Freezing one spin at a time: a lower bound for an acyclic C₁₃H₁₅ cation in the Hubbard model

The neutral parent is C₁₃H₁₅, with the SMILES [CH2]C(=C)C=C(C(=C)C=C)C(=C)C=C. Its 13 carbons, numbered in that order, have one π orbital each, and the 12 bonds are 1–2–3, 4–5–6–7, 8–9, 10–11, 12–13, 2–4, 5–10, 6–8 and 10–12. The Hamiltonian is H = −t Σ hᵢⱼ + U Σ nᵢ↑nᵢ↓, where hᵢⱼ = Σσ (c†ᵢσ cⱼσ + h.c.) hops along a bond. Here t = 1 and U = 2, so energies are in units of t.

We bound E₀, the lowest energy of this finite lattice model with 12 π electrons, from below using only 13×13 matrices.

Bounds are rounded outwards (lower ones down, upper ones up), unless marked “about”. Gaps and percentages come from the printed numbers.

The Hückel levels are ±2.252, ±1.709, ±1.618, ±0.921, ±0.618, ±0.399 and 0, so 12 free electrons close a shell below a gap of 0.399. Minimizing the one-body part and the interaction separately gives about −15.03. From above, the best determinant found, with Sᶻ = 1, gives −9.617 and a matrix-product state of bond dimension 200 gives E₀ ≤ −10.450, a correlation energy of 0.833.

Every multiplet has a state with six electrons of each spin. Write H = H↑ + H↓, where H↑ has the up spins' one-body terms and half of the interaction. The down electrons don't move in H↑ (a Falicov–Kimball model), so its minimum is found by freezing them on six atoms, raising those by 1, and filling the lowest six levels. H↓ has the same minimum. There are 1,716 patterns, in 658 symmetry classes, and all were bounded in interval arithmetic in 0.06 s. These are the lowest eight and the highest two. A bond is cut if just one of its ends holds a frozen electron.

frozen on | equivalent patterns | bonds cut | moving electrons there | energy ≥
{1, 3, 4, 6, 9, 13} | 2 | 9 | 1.34 | −5.6640
{1, 3, 4, 6, 9, 12} | 2 | 10 | 1.41 | −5.6193
{1, 3, 7, 8, 11, 12} | 1 | 8 | 1.39 | −5.6160
{1, 3, 4, 6, 9, 10} | 2 | 11 | 1.43 | −5.6133
{1, 3, 4, 9, 11, 12} | 2 | 8 | 1.40 | −5.6060
{1, 3, 6, 9, 11, 12} | 2 | 9 | 1.42 | −5.6018
{1, 3, 6, 9, 10, 13} | 1 | 10 | 1.42 | −5.6013
{1, 3, 4, 9, 10, 12} | 2 | 8 | 1.43 | −5.6005
{6, 8, 9, 10, 12, 13} | 1 | 4 | not unique | −4.7760
{4, 5, 8, 9, 12, 13} | 1 | 5 | not unique | −4.7294

With {1, 3, 4, 6, 9, 13} frozen, the filled levels are −2.022, −1.371, −1.253, −0.550, −0.322 and −0.146, and the next is 1.000. Before rounding, the filled levels add up to the table's first energy, so E₀ ≥ 2×(−5.6640) = −11.3280. That closes 81% of the distance from −15.03 to the upper bound and leaves 105% of the correlation energy.

Nothing yet makes the frozen and the moving electrons share one density, as the two spins do at Sᶻ = 0 in any multiplet. Adding Σ wᵢ(nᵢ↑ − nᵢ↓) to H↑ and subtracting it from H↓ leaves H unchanged, and keeps the halves mirror images. A moving electron now pays wᵢ and a frozen one −wᵢ. The table gives mean densities per spin and atom for the pattern above, each rounded on its own, and tuned values of w, with w₁ = 0.

equivalent atoms | frozen | moving | trial state | w
1, 3 | 1 | 0.14 | 0.47 | 0
2 | 0 | 0.65 | 0.47 | 0.17
4 | 1 | 0.25 | 0.41 | 0.1
5 | 0 | 0.68 | 0.43 | 0.13
6, 10 | 1/2 | 0.40 | 0.46 | 0.15
7, 11 | 0 | 0.74 | 0.44 | 0.07
8, 12 | 0 | 0.69 | 0.49 | 0.15
9, 13 | 1 | 0.24 | 0.48 | 0.11

lowest patterns now | bonds cut | filled levels' sum ≥ | Σw over the pattern | energy ≥
{1, 2, 5, 7, 8, 12} | 10 | −4.7683 | 0.67 | −5.4383
{1, 3, 4, 6, 9, 12} | 10 | −4.9258 | 0.51 | −5.4358
{1, 2, 6, 9, 10, 13} | 10 | −4.7455 | 0.69 | −5.4355
{1, 3, 4, 6, 9, 10} | 11 | −4.9238 | 0.51 | −5.4338
{1, 4, 6, 9, 10, 13} | 11 | −4.8137 | 0.62 | −5.4337
{1, 5, 7, 8, 11, 12} | 10 | −4.8616 | 0.57 | −5.4316

So E₀ ≥ 2×(−5.4383) = −10.8766, and the gap shrinks by 51%, to 51% of the correlation energy. For other U and electron numbers N the same steps give:

U | N | a lowest pattern at w = 0 | bonds cut | E₀ ≥ | with tuned w | E₀ ≤ (determinant)
−4 | 12 | {2, 5, 7, 8, 11, 12} | 12 | −31.917 | −31.709 | −29.543
0.5 | 12 | {1, 3, 4, 6, 9, 13} | 9 | −13.876 | −13.713 | −13.599
4 | 12 | {1, 3, 4, 6, 9, 13} | 9 | −9.265 | −8.704 | −6.412
8 | 12 | {1, 3, 4, 6, 9, 13} | 9 | −7.132 | −6.551 | −3.996
16 | 12 | {1, 3, 4, 9, 11, 12} | 8 | −5.494 | −5.111 | −2.853
2 | 10 | {1, 3, 4, 7, 11} | 6 | −12.322 | −11.357 | −10.358
2 | 14 | {2, 5, 6, 7, 8, 11, 12} | 9 | −9.328 | −8.877 | −7.617